Extended Bose–Hubbard model on the stacked kagome lattice at filling 1/2

Each site of the infinite stacked kagome lattice (kagome layers directly above one another) holds any number of bosons, n = b†b. A site has 4 in-plane bonds and 2 interlayer bonds.
H = −Σ_in-plane K_ij − ½ Σ_interlayer K_ij + 4 Σ_in-plane n_i n_j + 2 Σ_interlayer n_i n_j + Σ u_i, with K_ij = b_i†b_j + h.c. and u = 15n(n − 1).
Bound e, the lowest energy per site at mean density ⟨n⟩ = 1/2.

Bounds and percentage ranges are rounded outwards (lower ends down, upper ends up). Gaps and other percentages come from the printed numbers.

Anderson's bound writes H as a sum of overlapping cluster Hamiltonians h, each at least its lowest level. Single bonds need no chemical potential here. Each h conserves N = Σ n, so small N can be diagonalized (levels at or near the minimum are rounded down, to certified floors). For the tail of large N, h is bounded by a sum of one-site floors, since ±K_ij ≤ n_i + n_j, and n_i n_j ≥ 0.
An in-plane bond has h = −K₁₂ + 4n₁n₂ + 0.2(u₁ + u₂). On |1, 1⟩, |2, 0⟩ (symmetrized) it is [4, −2; −2, 6]. For N = 0…2 the lowest levels are 0, −1.0001, 2.764. For whole n the floor is 3n² − 4n ≥ 5n − 6 on each end, so h ≥ 5N − 12, which is at least 3 from N = 3 on.
An interlayer bond has 1/2 times the h of an in-plane bond.
So e ≥ 2 × (−1.0001) − 0.5001 ≥ −2.501.

For the star of bonds around a site, let h be 0.29u − 4.55n at the centre, plus the mean of 0.58u − 3.94n − 2K + 8n n_centre over its 4 in-plane neighbours, plus the mean of 0.13u − 0.63n − 0.5K + 2n n_centre over its 2 interlayer neighbours. For N = 0…11 the lowest levels are 0, −4.837, −4.771, −4.496, −4.476, −4.645, −4.8502, −3.24, −1.537, 1.415, 4.763, 8.259. For whole n the floor is 4.35n² − 11.4n ≥ 3n − 11.4 on the centre, 2.175n² − 3.66n ≥ 3n − 4.62 on each of 4 tips and 0.975n² − 1.54n ≥ 3n − 5.18 on each of 2 tips, so h ≥ 3N − 40.24, which is at least −4.24 from N = 12 on. The stars add up to H with u replaced by u − 9.12n, so e ≥ 4.56 − 4.8502 ≥ −0.291.

Trial states bound e from above. The best Gutzwiller product of one-site states that was found has probabilities P(0), P(1), … ≈ 0.737, 0.260, 0.003, <0.001, … with |⟨b⟩| = 0.48 on 2 of 6 sites, and 0.260, 0.729, 0.011, <0.001, … with |⟨b⟩| = 0.56 on 2 of 6 sites, and 0.523, 0.471, 0.006, <0.001, … with |⟨b⟩| = 0.57 on 2 of 6 sites. From its unrounded amplitudes, on-site energy 0.1993, neighbours' interaction 2.2634 and hopping −1.437 give e ≤ 1.026. Products of clusters of 2 sites, holding 1/4 of the in-plane bonds, give 0.910. Those of 3 sites, holding 1/2 of the in-plane bonds, give 0.808.

In the table, a cluster's bonds first have equal weights within a class, each with its share of its ends. Then each u, n, K_ij and n_i n_j gets its own weight. The chemical potential is optimized for every entry. Sectors up to the listed N (lower for a row's smaller clusters) are certified one by one, on symmetric states, which hold the lowest level by Perron–Frobenius. A star's rim is the bonds among its tips. Gaps from the reweighted bounds to 0.808 are relative to T = 1.66, the size of the hopping energy in the cluster product.
clusters | sites | N ≤ | states in the largest sector | e ≥ (equal) | e ≥ (reweighted) | gap | seconds
bonds | 2, 2 | 24 | 13 | −2.501 | −2.501 | 199% | 0.2
triangles + interlayer bonds | 3, 2 | 7 | 8 | −0.749 | −0.697 | 91% | 0.2
4-rings | 4 | 6 | 24 | −1.614 | −1.614 | 146% | 0.03
stars | 7 | 15 | 2981 | −0.288 | −0.284 | 66% | 2
stars with their rims | 7 | 15 | 5480 | 0.002 | 0.274 | 32% | 3

Once averaged over the lattice's symmetries, a state has the same ⟨n⟩, ⟨u⟩ and ⟨K⟩ throughout each class, and reweighting exploits that. The optimum of the equally weighted stars with their rims has these uncertified averages:
part | averages | its best share of the class's u or K
α: 1 site of degree 6 | ⟨n⟩ = 0.48, ⟨u⟩ = 0.214 | 0.54
β: 4 sites of degree 2 | ⟨n⟩ = 0.51, ⟨u⟩ = 0.192 | 0.38
γ: 2 sites of degree 1 | ⟨n⟩ = 0.51, ⟨u⟩ = 0.119 | 0.08
4 in-plane bonds α–β | ⟨K⟩ = 0.61 | 1.00
2 interlayer bonds α–γ | ⟨K⟩ = 0.66 | 1.00
2 in-plane bonds β–β | ⟨K⟩ = 0.98 | <0.01
After reweighting, ⟨u⟩ = 0.225 on sites, ⟨K⟩ = 0.73 to 0.81 on in-plane bonds and ⟨K⟩ = 0.55 on interlayer bonds. Leaving the weights of n, of u or of the bonds unoptimized gives 0.234, 0.246 or 0.006. With all weights free, also making equivalent sites agree on every P(n) up to n = 4 adds nothing visible. At the reweighted optimum (0.274) the 7-site cluster has N = 2, 3, 4 and 5 with weights 0.15, 0.44, 0.17 and 0.24, and P(n) ≈ 0.508, 0.485, 0.007, <0.001, … on a site of degree 6, against 0.507, 0.486, 0.007, <0.001, … in the cluster product. Thus 0.274 ≤ e ≤ 0.808, and the Gutzwiller bound is too high by 13% to 46% of T.

With the hopping scaled by s, using reweighted stars with their rims:
s | e ≥ | Gutzwiller e ≤ | its largest |⟨b⟩|
1/4 | 1.245 | 1.334 | 0
1/2 | 1.008 | 1.334 | 0
3/4 | 0.675 | 1.268 | 0.44
5/4 | −0.188 | 0.600 | 0.60
3/2 | −0.688 | 0.143 | 0.61
2 | −1.737 | −0.828 | 0.63
As e is concave in s, the true hopping energy at s = 1 is at least (−1.737 − 0.808)/1 = −2.545 and at most (0.808 − 1.245)/0.75 < −0.582.